Rotating before bounding: a compass model on a bow tie

Each site has a spin ½ with Pauli matrices X, Y, Z, and a string is a product of these. Enclose the lowest eigenvalue E₀ of
  (a) H = 3X₁X₂ + Z₁Z₃ + Z₂Z₃ + Y₃Y₄ + X₃X₅ + 3Z₄Z₅
  (b) H = −4Z₁Z₂ − X₁X₃ − X₂X₃ − Y₃Y₄ − Z₃Z₅ − 4X₄X₅

Bounds, including intermediate ones, are rounded outwards (lower ones down, upper ones up). Percentages come from the rounded numbers as printed.

(a) A sum Σ aP of mutually anticommuting strings squares to Σ a², so it is at least −√(Σ a²). Splitting the terms into such groups,
  3X₁X₂ + Z₁Z₃ ≥ −√(9 + 1) = −√10
  Y₃Y₄ + X₃X₅ + 3Z₄Z₅ ≥ −√(1 + 1 + 9) = −√11
  Z₂Z₃ ≥ −1
and E₀ ≥ −1 − √10 − √11 ≥ −7.4790.

A unitary U = exp(iθG/2) keeps the spectrum but changes this bound, so G and θ can be chosen to improve it. A string P that anticommutes with G becomes U†PU = cP + i·sPG, where c = cos θ and s = sin θ. G = Y₁X₂Z₃ with c = 0.96, s = 0.28 sends
  3X₁X₂ → 2.88X₁X₂ − 0.84Z₁Z₃, Z₁Z₃ → 0.96Z₁Z₃ + 0.28X₁X₂, Z₂Z₃ → 0.96Z₂Z₃ − 0.28Y₁Y₂, Y₃Y₄ → 0.96Y₃Y₄ − 0.28Y₁X₂X₃Y₄, X₃X₅ → 0.96X₃X₅ + 0.28Y₁X₂Y₃X₅
and gives H′ = 3.16X₁X₂ + 0.12Z₁Z₃ + 0.96Z₂Z₃ − 0.28Y₁Y₂ + 0.96Y₃Y₄ − 0.28Y₁X₂X₃Y₄ + 0.96X₃X₅ + 0.28Y₁X₂Y₃X₅ + 3Z₄Z₅.

Grouping again,
  3.16X₁X₂ + 0.96Z₂Z₃ ≥ −3.303
  −0.28Y₁Y₂ − 0.28Y₁X₂X₃Y₄ + 0.28Y₁X₂Y₃X₅ ≥ −0.485
  0.12Z₁Z₃ ≥ −0.12
  0.96Y₃Y₄ + 0.96X₃X₅ + 3Z₄Z₅ ≥ −3.293
so E₀ ≥ −7.201.

For an upper bound, use the original H and take these blocks side by side (unnormalized, with Z = 1 on ↑):
  2|↑↑⟩ − |↓↓⟩ on sites 1 and 2, with ⟨Z₁⟩ = ⟨Z₂⟩ = 3/5, ⟨X₁X₂⟩ = −4/5
  |↑↑↑⟩ − |↑↓↓⟩ + 7|↓↓↑⟩ on sites 3, 4 and 5, with ⟨Z₃⟩ = ⟨Z₄Z₅⟩ = −47/51, ⟨X₃X₅⟩ = ⟨Y₃Y₄⟩ = −14/51
A term's mean is the product of its parts' means in the blocks. This gives ⟨H⟩ = 3·(−4/5) + (3/5)·(−47/51) + (3/5)·(−47/51) − 14/51 − 14/51 + 3·(−47/51) = −1739/255 ≤ −6.8196.

Hence −7.201 ≤ E₀ ≤ −6.8196, a gap of 5.6% of the trial energy's depth below the spectrum's mean (at 0). Numerically (uncertified) E₀ ≈ −6.8730, so the lower bound has 86% of the slack.

(b) Grouping the terms,
  −4Z₁Z₂ − X₁X₃ ≥ −√(16 + 1) = −√17
  −Y₃Y₄ − 4X₄X₅ − Z₃Z₅ ≥ −√(1 + 16 + 1) = −3√2
  −X₂X₃ ≥ −1
and E₀ ≥ −1 − 3√2 − √17 ≥ −9.3658.

G = Y₁Z₂X₃ with c = 0.96, s = −0.28 sends
  −4Z₁Z₂ → −3.84Z₁Z₂ + 1.12X₁X₃, −X₁X₃ → −0.96X₁X₃ − 0.28Z₁Z₂, −X₂X₃ → −0.96X₂X₃ + 0.28Y₁Y₂, −Y₃Y₄ → −0.96Y₃Y₄ + 0.28Y₁Z₂Z₃Y₄, −Z₃Z₅ → −0.96Z₃Z₅ − 0.28Y₁Z₂Y₃Z₅
and gives H′ = −4.12Z₁Z₂ + 0.16X₁X₃ − 0.96X₂X₃ + 0.28Y₁Y₂ − 0.96Y₃Y₄ + 0.28Y₁Z₂Z₃Y₄ − 0.96Z₃Z₅ − 0.28Y₁Z₂Y₃Z₅ − 4X₄X₅.

Grouping again,
  −4.12Z₁Z₂ − 0.96X₂X₃ ≥ −4.231
  0.28Y₁Y₂ + 0.28Y₁Z₂Z₃Y₄ − 0.28Y₁Z₂Y₃Z₅ ≥ −0.485
  0.16X₁X₃ ≥ −0.16
  −0.96Y₃Y₄ − 4X₄X₅ − 0.96Z₃Z₅ ≥ −4.225
so E₀ ≥ −9.101.

For an upper bound, use the original H and take these blocks side by side:
  4|↑↑⟩ − |↑↓⟩ − |↓↑⟩ + 4|↓↓⟩ on sites 1 and 2, with ⟨X₁⟩ = ⟨X₂⟩ = −8/17, ⟨Z₁Z₂⟩ = 15/17
  5|↑↑↑⟩ + |↑↑↓⟩ + 4|↑↓↓⟩ − 4|↓↑↑⟩ − |↓↓↑⟩ − 5|↓↓↓⟩ on sites 3, 4 and 5, with ⟨X₃⟩ = −20/21, ⟨Y₃Y₄⟩ = 5/21, ⟨Z₃Z₅⟩ = 4/21, ⟨X₄X₅⟩ = 20/21
This gives ⟨H⟩ = −4·(15/17) − (−8/17)·(−20/21) − (−8/17)·(−20/21) − 5/21 − 4/21 − 4·(20/21) = −1031/119 ≤ −8.6638.

Hence −9.101 ≤ E₀ ≤ −8.6638, a gap of 5.0% of the trial energy's depth below the spectrum's mean (at 0). Numerically E₀ ≈ −8.6904, so the lower bound has 94% of the slack.